14 particles with the Gaussian core exp(−4r²) in a periodic 2D cell

14 identical classical particles lie in a periodic cell of area 14, which is a 1 : 3 rectangle. They and their images interact by v(r) = exp(−4r²). Enclose e₀, the least value of the energy per particle e.

Bounds, including those on the frustration, are rounded outwards (lower ones down, upper ones up). Gaps come from the printed bounds.

The edges are 2.16, 6.481, and the wave exp(2πik·x) with indices (n₁ n₂) has k² = q/42, where q = 9n₁² + n₂². Take Ewald's split v = s + w with s = v and w = 0, as this Gaussian is narrow, and let a hat denote the Fourier transform. Then e = b + ½ Σ s(r) + ½ Σ m ŵ(k). The first sum is over a particle's partners and images, averaged over particles, and the second over k ≠ 0, with m = |Σ exp(2πik·x)|²/196. The constant is b = [ŵ(0) − w(0)]/2 = 0. Both sums are nonnegative, so e₀ ≥ 0.

A Bravais lattice fits if its reciprocal basis has integer indices with determinant ±14. The best found are:
basis | q | first three r (partners) | ½ Σ s | e, at most
(2 3) (0 7) | 45, 49 | 1.035 (2), 1.08 (2), 1.113 (2) | 0.03024 | 0.03024
(2 2) (0 7) | 40, 49 | 0.976 (2), 1.08 (2), 1.205 (2) | 0.03458 | 0.03458
(2 −2) (1 6) | 40, 45 | 0.976 (2), 1.035 (2), 1.318 (2) | 0.03698 | 0.03698
(2 1) (0 7) | 37, 49 | 0.939 (2), 1.08 (2), 1.309 (2) | 0.04002 | 0.04002
None of 304 numerical descents beats the first.

Following Delsarte and Yudin, move a function g(x) = Σ g_k cos(2πk·x)/14 from the first sum to the second. Both stay nonnegative if g lies below s summed over images and g_k ≥ −ŵ(k), and the bound rises by [g₀ − g(0)]/2. Linear programs find g, and Taylor bounds on boxes prove the inequality. Gaps are relative to the 0.0302 between b and the upper bound. The relaxed (dual) optimum can give an unused wave an impossible m ≤ −0.002, and the first with k² < 5.5 is named.
q up to | waves | lower bound | gap | violated | seconds
13 | 16 | 0.0091 | 70% | m(0 4) = −0.38 | 0.2
25 | 28 | 0.02769 | 8.4% | m(1 5) = −0.33 | 0.3
45 | 52 | 0.02971 | 1.8% | m(2 5) = −0.083 | 0.3
90 | 100 | 0.02984 | 1.3% | m(3 4) = −0.057 | 0.6
136 | 140 | 0.03003 | 0.70% | m(3 8) = −0.0046 | 0.8
208 | 220 | 0.03004 | 0.66% | m(3 12) = −0.0050 | 1.1
So 0.03004 ≤ e₀ ≤ 0.03024.

Some waves of the best certificate, with m averaged over those related by symmetry (uncertified; 0 means zero within the solvers' tolerance):
indices | number | q | k | g_k | m, relaxed | m, trial
(0 1) | 2 | 1 | 0.154 | 0.246 | 0 | 0
(0 2) | 2 | 4 | 0.309 | 0.190 | 0 | 0
(0 3) | 2 | 9 | 0.463 | 0.118 | 0 | 0
(1 3) | 4 | 18 | 0.655 | 0.0463 | 0 | 0
(0 5) | 2 | 25 | 0.772 | 0.0141 | 0 | 0
(1 4) | 4 | 25 | 0.772 | 0.0184 | 0 | 0
(1 5) | 4 | 34 | 0.900 | 0.0030 | 0 | 0
(0 6) | 2 | 36 | 0.926 | 0 | 0.0034 | 0
(2 0) | 2 | 36 | 0.926 | 0 | 0.0035 | 0
(2 1) | 4 | 37 | 0.939 | 0.00014 | 0 | 0
(2 2) | 4 | 40 | 0.976 | 0 | 0.0013 | 0
(1 6) | 4 | 45 | 1.035 | 0 | 0.0063 | 0
(2 3) | 4 | 45 | 1.035 | 0 | 0.47 | 0.50
(0 7) | 2 | 49 | 1.080 | 0 | 0.98 | 1
(2 4) | 4 | 52 | 1.113 | 0 | 0.53 | 0.50
(1 7) | 4 | 58 | 1.175 | 0.0013 | 0 | 0
(2 5) | 4 | 61 | 1.205 | 0.0011 | 0 | 0
(0 8) | 2 | 64 | 1.234 | 7.9×10⁻⁶ | 0 | 0
(2 6) | 4 | 72 | 1.309 | 0.0030 | 0 | 0
(1 8) | 4 | 73 | 1.318 | 0.00318 | 0 | 0
Over all waves, and from unrounded values, the trial's ½ Σ (ŵ + g_k) m is under 1% of the gap, and its pairs' s − g is the rest.

The infinite triangular crystal has e = 0.029597. This cell provably frustrates it, by between 0.00044 and 0.00065 per particle.